Temple and Schur bounds for Mn₄ as a triangle with a dangling site

All 4 sites are Mn²⁺ (s = 5/2). H = Σ J Sᵢ·Sⱼ over 4 bonds (model values, cm⁻¹):
J = 6 on 1–2, 2–3
J = 4 on 1–3
J = 1 on 3–4
Bound E(S), the lowest energy of total spin S, and find the ground state's spin.

Bounds are rounded outwards (lower ones down, upper ones up), and the squared elements w and the terms of Schur's sum are rounded up. Errors and differences come from the printed numbers.

With S(…) summing spins, H is H₀ = 4 S₁·S₃ + 6 S(1,3)·S₂ plus V = S₃·S₄. If S(1,3) and S(1,2,3) have spins a and b, H₀ has Kambe's levels ε = −a(a+1) + 3 b(b+1) − 61.25. Also S₃·S₄ ≥ −(5/2)×(5/2 + 1) = −8.75.

By Weyl, a sector's nth level is at least its nth ε − 8.75; ρ is this bound for n = 2. Its first Kambe state has ⟨H⟩ = η ≥ E, where each bond of V adds J × projection factors × the dot product of the groups it joins. V's squared elements w to other states follow from 6j symbols, and only nonzero ones are listed. Temple gives E ≥ η − Σw/(ρ − η) if η < ρ. The Schur complement gives E ≥ L if L < ρ and Σ w/(ε − 8.75 − L) ≤ η − L.

S = 1, 15 multiplets: (a, b) = (4, 3/2) at ε = −70, (5, 5/2) at −65, (3, 3/2) at −62, (2, 3/2) at −56, …
  η = −70 + 1×(−21/4) = −75.25, and ρ = −73.75.
  To (5, 5/2) at −65: w < 1.426
  To (3, 3/2) at −62: w = 21/4 = 5.25
  To (4, 5/2) at −55: w < 1.167
  To (3, 5/2) at −47: w < 0.07408
  Temple: E ≥ −75.25 − 7.91708/1.5 ≥ −80.529, worse than Weyl's −78.75.
  Schur: L = −76.708 works, as 1.426/2.958 + 5.25/5.958 + 1.167/12.958 + 0.07408/20.958 ≤ 0.4821 + 0.8812 + 0.0901 + 0.0036 = 1.457 ≤ 1.458.

S = 2, 21 multiplets: (a, b) = (3, 1/2) at ε = −71, (4, 3/2) at −70, (2, 1/2) at −65, (5, 5/2) at −65, …
  η = −71 + 1×(4/3)×(−7/4) = −220/3, between −73.3334 and −73.3333, and ρ = −78.75.
  To (4, 3/2) at −70: w < 6.667
  To (2, 1/2) at −65: w = 147/16 = 9.1875
  To (3, 3/2) at −62: w < 3.889
  To (2, 3/2) at −56: w = 3/2 = 1.5
  Temple fails, as η ≥ ρ.
  Schur: L = −80.128 works, as 6.667/1.378 + 9.1875/6.378 + 3.889/9.378 + 1.5/15.378 ≤ 4.8382 + 1.4405 + 0.4147 + 0.0976 = 6.791 ≤ 6.7946. Weyl's −79.75 is better.

S = 0, 6 multiplets: (a, b) = (5, 5/2) at ε = −65, (4, 5/2) at −55, (3, 5/2) at −47, (2, 5/2) at −41, …
  η = −65 + 1×(6/7)×(−35/4) = −72.5, and ρ = −63.75.
  To (4, 5/2) at −55: w < 1.91
  Temple: E ≥ −72.5 − 1.91/8.75 ≥ −72.719.
  Schur: L = −72.714 works, as 1.91/8.964 ≤ 0.2131 ≤ 0.214.

S = 3, 24 multiplets: (a, b) = (3, 1/2) at ε = −71, (4, 3/2) at −70, (2, 1/2) at −65, (5, 5/2) at −65, …
  η = −71 + 1×(4/3)×(5/4) = −208/3, between −69.3334 and −69.3333, and ρ = −78.75.
  To (4, 3/2) at −70: w < 9.524
  To (2, 1/2) at −65: w = 75/16 = 4.6875
  To (3, 3/2) at −62: w < 5.556
  To (2, 3/2) at −56: w < 2.143
  Temple fails, as η ≥ ρ.
  Schur: L = −79.814 works, as 9.524/1.064 + 4.6875/6.064 + 5.556/9.064 + 2.143/15.064 ≤ 8.9512 + 0.7731 + 0.613 + 0.1423 = 10.4796 ≤ 10.4806. Weyl's −79.75 is better.

Diagonalization certifies −76.07628 ≤ E(1) ≤ −76.07627. Errors from that upper end, relative to η − E ≈ −75.25 + 76.07627 = 0.82627, with Schur and Ritz keeping the lowest Kambe states exactly:
  Weyl: ≥ −78.75 (324%)
  Temple: ≥ −80.529 (539%)
  1 state: ≥ −76.708 (76%), ≤ −75.25 (100%)
  2 states: ≥ −76.509 (52%), ≤ −75.609 (57%)
  3 states: ≥ −76.099 (2.8%), ≤ −76.028 (5.8%)
  5 states: ≥ −76.0794 (0.38%), ≤ −76.062 (1.7%)
  9 states: ≥ −76.07631 (<0.01%), ≤ −76.07615 (0.015%)
Second-order perturbation theory, −75.25 − 1.426/5 − 5.25/8 − 1.167/15 − 0.07408/23 ≈ −76.272, is too low by 24% of η − E.

For other spins Weyl gives E(4) ≥ −78.75 from (4, 3/2), E(5) ≥ −73.75 from (5, 5/2), E(6) ≥ −52.75 from (5, 7/2), and no less for the rest. Schur improves that to E(4) ≥ −74.468. That leaves S = 1, 2 and 3 open. With every sector diagonalized, E(2) ≤ −76.6713 and any other spin has E ≥ −76.07628, so 2 is lowest, by at least 0.59502 cm⁻¹.